The best order of 7 unequal ions in a linear harmonic trap

7 classical particles move on the x axis: 4 of kind A (charge q = 1, trap energy 0.5x² − 0.1x), 2 of kind B (charge q = 1, trap energy 0.5x² − 0.2x) and 1 of kind C (charge q = 2, trap energy x² − 0.2x). A pair at distance r adds qq′/r. Find the order in the ground state, and enclose its energy E₀.

Bounds, including the cost of other orders, are rounded outwards (lower ones down, upper ones up), and the closest rival's energy down and its slack up. Percentages come from the printed bounds.

In a fixed order each pair energy is convex in x′ − x, so it lies above its tangent at trial positions, a constant force qq′/r². The particles then decouple. With G the net force on one from the others and the linear term, minimizing kx²/2 − Gx, where k = q, gives E ≥ E_trial − Σ (kx − G)²/(2k) for that whole order. Take AAACABB at −2.3, −1.48, −0.75, 0.12, 1, 1.73, 2.57. For each later particle, a row gives the distance, the pair energy and the force on that particle.
A₁ | 0.82, 1.21951, 1.487 | 1.55, 0.64516, 0.416 | 2.42, 0.82645, 0.342 | 3.3, 0.30303, 0.092 | 4.03, 0.24814, 0.062 | 4.87, 0.20534, 0.042
A₂ | 0.73, 1.36986, 1.877 | 1.6, 1.25, 0.781 | 2.48, 0.40323, 0.163 | 3.21, 0.31153, 0.097 | 4.05, 0.24691, 0.061
A₃ | 0.87, 2.29885, 2.642 | 1.75, 0.57143, 0.327 | 2.48, 0.40323, 0.163 | 3.32, 0.3012, 0.091
C₄ | 0.88, 2.27273, 2.583 | 1.61, 1.24224, 0.772 | 2.45, 0.81633, 0.333
A₅ | 0.73, 1.36986, 1.877 | 1.57, 0.63694, 0.406
B₆ | 0.84, 1.19048, 1.417
particle | G | kx | slack
A₁ | −2.341 | −2.3 | 0.00084
A₂ | −1.392 | −1.48 | 0.0039
A₃ | −0.83 | −0.75 | 0.0032
C₄ | 0.277 | 0.24 | 0.00034
A₅ | 0.982 | 1 | 0.00016
B₆ | 1.754 | 1.73 | 0.00029
B₇ | 2.55 | 2.57 | 0.00020
The rows' pair energies sum to 3.44763 + 3.58153 + 3.57471 + 4.3313 + 2.0068 + 1.19048, and the trap adds 8.80375. The minimum for AAACABB is therefore in [26.9272, 26.9362].

trial for AAACABB | lower | upper | gap/E₀
equal spacing 0.8 from −2.3, matched to the equilibrium | 25.7 | 27.1 | 5.2%
equilibrium rounded to 0.1 | 26.71 | 26.96 | 0.93%
equilibrium rounded to 0.01 | 26.9272 | 26.9362 | 0.033%
equilibrium rounded to 0.001 | 26.935594 | 26.935664 | 0.00026%

The closest rival, AACAABB, taken at −2.28, −1.44, −0.5, 0.36, 1.03, 1.75, 2.58, has the unbalanced forces −0.0071, 0.0611, −0.0697, −0.0519, 0.062, −0.0001, 0.0058, so it can't go below its energy less its slack, 26.9791 − 0.0064 = 26.9727. Certifying all 105 orders at their equilibria, in interval arithmetic, took 0.2 s. The table has the lowest 14 and the highest two.
rank | order | spacings | E, at least
1 | AAACABB | 0.83, 0.72, 0.87, 0.88, 0.73, 0.84 | 26.935659
2 | AACAABB | 0.84, 0.93, 0.86, 0.68, 0.72, 0.83 | 26.9787
3 | AAAACBB | 0.82, 0.71, 0.67, 0.86, 0.94, 0.85 | 26.9890
4 | AAACBAB | 0.83, 0.72, 0.88, 0.88, 0.72, 0.84 | 27.0081
5 | AACABAB | 0.84, 0.93, 0.86, 0.68, 0.71, 0.83 | 27.049
6 | AAACBBA | 0.83, 0.72, 0.88, 0.88, 0.72, 0.82 | 27.091
7 | AACBAAB | 0.84, 0.93, 0.86, 0.67, 0.71, 0.83 | 27.117
8 | ACAAABB | 1.08, 0.88, 0.66, 0.66, 0.71, 0.83 | 27.127
9 | AACABBA | 0.84, 0.93, 0.86, 0.68, 0.71, 0.81 | 27.132
10 | AAABCAB | 0.82, 0.71, 0.68, 0.85, 0.93, 0.86 | 27.168
11 | AABCAAB | 0.83, 0.73, 0.87, 0.87, 0.72, 0.84 | 27.182
12 | ACAABAB | 1.08, 0.88, 0.66, 0.67, 0.70, 0.83 | 27.198
13 | AACBABA | 0.84, 0.93, 0.86, 0.67, 0.71, 0.81 | 27.199
14 | AABACAB | 0.83, 0.71, 0.67, 0.85, 0.93, 0.86 | 27.235
104 | BABAAAC | 0.81, 0.70, 0.65, 0.64, 0.67, 0.94 | 28.18
105 | BBAAAAC | 0.81, 0.69, 0.65, 0.64, 0.67, 0.94 | 28.25
The first equilibrium's energy is at most 26.935660. So 26.935659 ≤ E₀ ≤ 26.935660, and the ground state is AAACABB. Any other order costs at least 0.043 more, about 0.16% of E₀.